Bound states of a network with two attractive vertices and one lead

The wires are CF, DE of length 1; AB, AC, AD, EF of length 2. A half-infinite lead starts at D. A continuous ψ has the energy ∫ψ′² + Σαψ(vertex)², with α = −1 at B and D; α = 0 at A; α = 2 at C, E and F. Count the levels λ = −κ² below the continuum, and bound them.

Bounds on λ and κ are rounded outwards (lower ones down, upper ones up), and for the supersolution κ coth κℓ is rounded down and κ/sinh κℓ up. Percentages come from the printed bounds, and are rounded up.

For given vertex values, named after the vertices, the least energy is approached with ψ linear on the wires and nearly constant on the leads:

3A²/2 − B²/2 + 7C²/2 + D²/2 + 7E²/2 + 7F²/2 − AB − AC − AD − 2CF − 2DE − EF
= −(1/2)(B + A)² + 2(A − C/4 − D/4)² + (27/8)(C − D/27 − 8F/27)² + (10/27)(D − 27E/10 − F/10)² + (4/5)(E − 3F/4)² + (11/4)F².

With one negative square, there is exactly one negative level.

Cutting every wire at its midpoint lowers all levels, and forcing ψ = 0 at a vertex's neighbours raises the lowest. Either way, each attractive vertex is left at the centre of a star, whose κ solves one equation.

vertex | cut star | pinned star
B | κ[tanh(κ)] = 1, κ ≤ 1.2 | κ[coth(2κ)] = 1, κ ≥ 0.957
D | κ[1 + tanh(κ/2) + tanh(κ)] = 1, κ ≤ 0.562 | unbound: Σ1/ℓ = 3/2 ≥ 1

So −1.44 ≤ λ₁ ≤ −0.915.

For given vertex values, the least energy plus κ²∫ψ² is a quadratic form. Its matrix Q has the diagonal α + κ×(leads) + Σκ coth κℓ and the off-diagonals −κ/sinh κℓ. At κ = 0.99, (κ coth κℓ, κ/sinh κℓ) is (1.307, 0.854) for ℓ = 1; (1.028, 0.279) for ℓ = 2. Rounded down and applied to (2, 20, 1, 1, 1, 1), Q gives

A: 3.084×2 − 0.279×(20 + 1 + 1) = 0.03
B: 0.028×20 − 0.279×2 = 0.002
C: 4.335×1 − 0.279×2 − 0.854×1 = 2.923
D: 2.325×1 − 0.279×2 − 0.854×1 = 0.913
E: 4.335×1 − 0.854×1 − 0.279×1 = 3.202
F: 4.335×1 − 0.854×1 − 0.279×1 = 3.202

Such a positive vector with no negative row (a supersolution) makes Q positive semidefinite, so λ₁ ≥ −0.9801. In general Q has one negative pivot for each level below −κ². Take the pivots from A to F.

At κ = 0.988 they are 3.08, 0.0014, 3.85, 1.77, 3.92, 4.11, and at 0.987 the negative one is E's −446, so −0.9762 ≤ λ₁ ≤ −0.9741.

Against that upper bound, κ² of the deepest cut star overstates the binding energy by at most 48%, and the supersolution, with κ set just above the numerical ground state's, overstates it by at most 0.62%.

With R the inverse of the zero-energy form's matrix, changing one α by −1/Rᵥᵥ makes that form singular, and a level passes through zero.

vertex | α | Rᵥᵥ | the count becomes
A | 0 | 16/11 | 2 for α < −11/16 ≈ −0.688
B | −1 | −6/11 | 0 for α ≥ 5/6 ≈ 0.833
C | 2 | 4/11 | 2 for α < −3/4
D | −1 | 148/11 | 2 for α < −159/148 ≈ −1.07
E | 2 | 16/11 | 2 for α < 21/16 ≈ 1.31
F | 2 | 4/11 | 2 for α < −3/4